A ring of 23 squares around 1/6 of a flux quantum

· · A B C ·
D E F G H I
J ○ K L M N
O ○ ○ ○ P ·
Q R S T U ·
V W · · · ·

A flux f = 1/6 threads the hole ○, and the lettered unit squares are field-free, with Neumann walls. Bound the lowest eigenvalue λ₁ of the continuum magnetic Laplacian.

Bounds, including those on the difference between two levels, are rounded outwards (lower ones down, upper ones up). Gaps and that difference come from the printed bounds.

For an upper bound, let ψ have constant modulus, and let its phase change only across the strips from the hole to the outside: E, J, O, P, S and T of length 1; RW of length 2; AFK and BGL of length 3; KLMN of length 4. They cross at right angles in K and L, and add like resistors, to Σ1/length = 89/12, so λ₁ ≤ (π/3)²/(23×89/12) ≤ 0.00643.

From below, split ψ into its means on the squares and a remainder, which costs at least π². That gives 1/λ₁ ≤ 1/a + 1/π², where a is the lowest level of the squares' graph Laplacian, with the phase π/3 on QR and VW. Less 0.00396, that matrix has these Gaussian pivots:

square | neighbours | diagonal | pivot
A | B F | 1.99604 | 1.996
B | A C G | 2.99604 | 2.495
C | B H | 1.99604 | 1.595
D | E J | 1.99604 | 1.996
E | D F | 1.99604 | 1.495
F | A E G K | 3.99604 | 2.700
G | B F H L | 3.99604 | 2.915
H | C G I M | 3.99604 | 2.775
I | H N | 1.99604 | 1.636
J | D O | 1.99604 | 1.274
K | F L | 1.99604 | 1.504
L | G K M | 2.99604 | 1.574
M | H L N P | 3.99604 | 2.482
N | I M | 1.99604 | 0.638
O | J Q | 1.99604 | 1.150
P | M U | 1.99604 | 1.105
Q | O R V | 2.99604 | 2.106
R | Q S W | 2.99604 | 2.521
S | R T | 1.99604 | 1.599
T | S U | 1.99604 | 1.371
U | P T | 1.99604 | 0.339
V | Q W | 1.99604 | 1.337
W | R V | 1.99604 | 6.6×10⁻⁵

All 23 are positive, so a > 0.00396 and λ₁ ≥ 0.00395. On Crouzeix–Raviart triangles of diameter h:

h | edges | Liu's bound | linear Ritz | gap/Ritz | time
1 | 155 | 0.00431 | 0.00527 | 18% | 20 ms
1/2 | 586 | 0.00455 | 0.00494 | 7.9% | 50 ms
1/4 | 2276 | 0.00465 | 0.00482 | 3.5% | 80 ms
1/8 | 8968 | 0.004701 | 0.004763 | 1.3% | 0.4 s

Given Liu's bound on a higher level, Lehmann–Goerisch with quartic elements encloses two.

f | graph bound | given | λ₁ | λ₂ | strips' bound
1/10 | 0.00142 | λ₃ ≥ 0.312 | 0.001715 to 0.001716 | 0.1151 to 0.1152 | 12π²/51175 ≤ 0.00232
1/6 | 0.00395 | λ₃ ≥ 0.325 | 0.004731 to 0.004732 | 0.1066 to 0.1067 | 4π²/6141 ≤ 0.00643
1/5 | 0.00566 | λ₃ ≥ 0.333 | 0.006776 to 0.006777 | 0.1015 to 0.1016 | 48π²/51175 ≤ 0.00926
3/10 | 0.0123 | λ₃ ≥ 0.363 | 0.01483 to 0.01484 | 0.08437 to 0.08438 | 108π²/51175 ≤ 0.0209
2/5 | 0.0206 | λ₃ ≥ 0.398 | 0.02471 to 0.02472 | 0.06803 to 0.06804 | 192π²/51175 ≤ 0.0371
9/20 | 0.0243 | λ₃ ≥ 0.415 | 0.02902 to 0.02903 | 0.06199 to 0.06200 | 243π²/51175 ≤ 0.0469
1/2 | 0.0259 | λ₃ ≥ 0.426 | 0.03090 to 0.03091 | 0.05953 to 0.05954 | 12π²/2047 ≤ 0.0579

At f = 1/2 they avoid crossing by 0.0286 to 0.0287, and the lower quartic state has these probabilities, in percent and uncertified:

   ·    ·  7.0  7.4  7.7    ·
 3.2  4.8  6.6  7.2  7.4  7.5
 1.8    ○  6.8  6.9  6.8  7.2
 0.6    ○    ○    ○  5.0    ·
 0.1  0.1  0.6  1.9  3.4    ·
<0.1 <0.1    ·    ·    ·    ·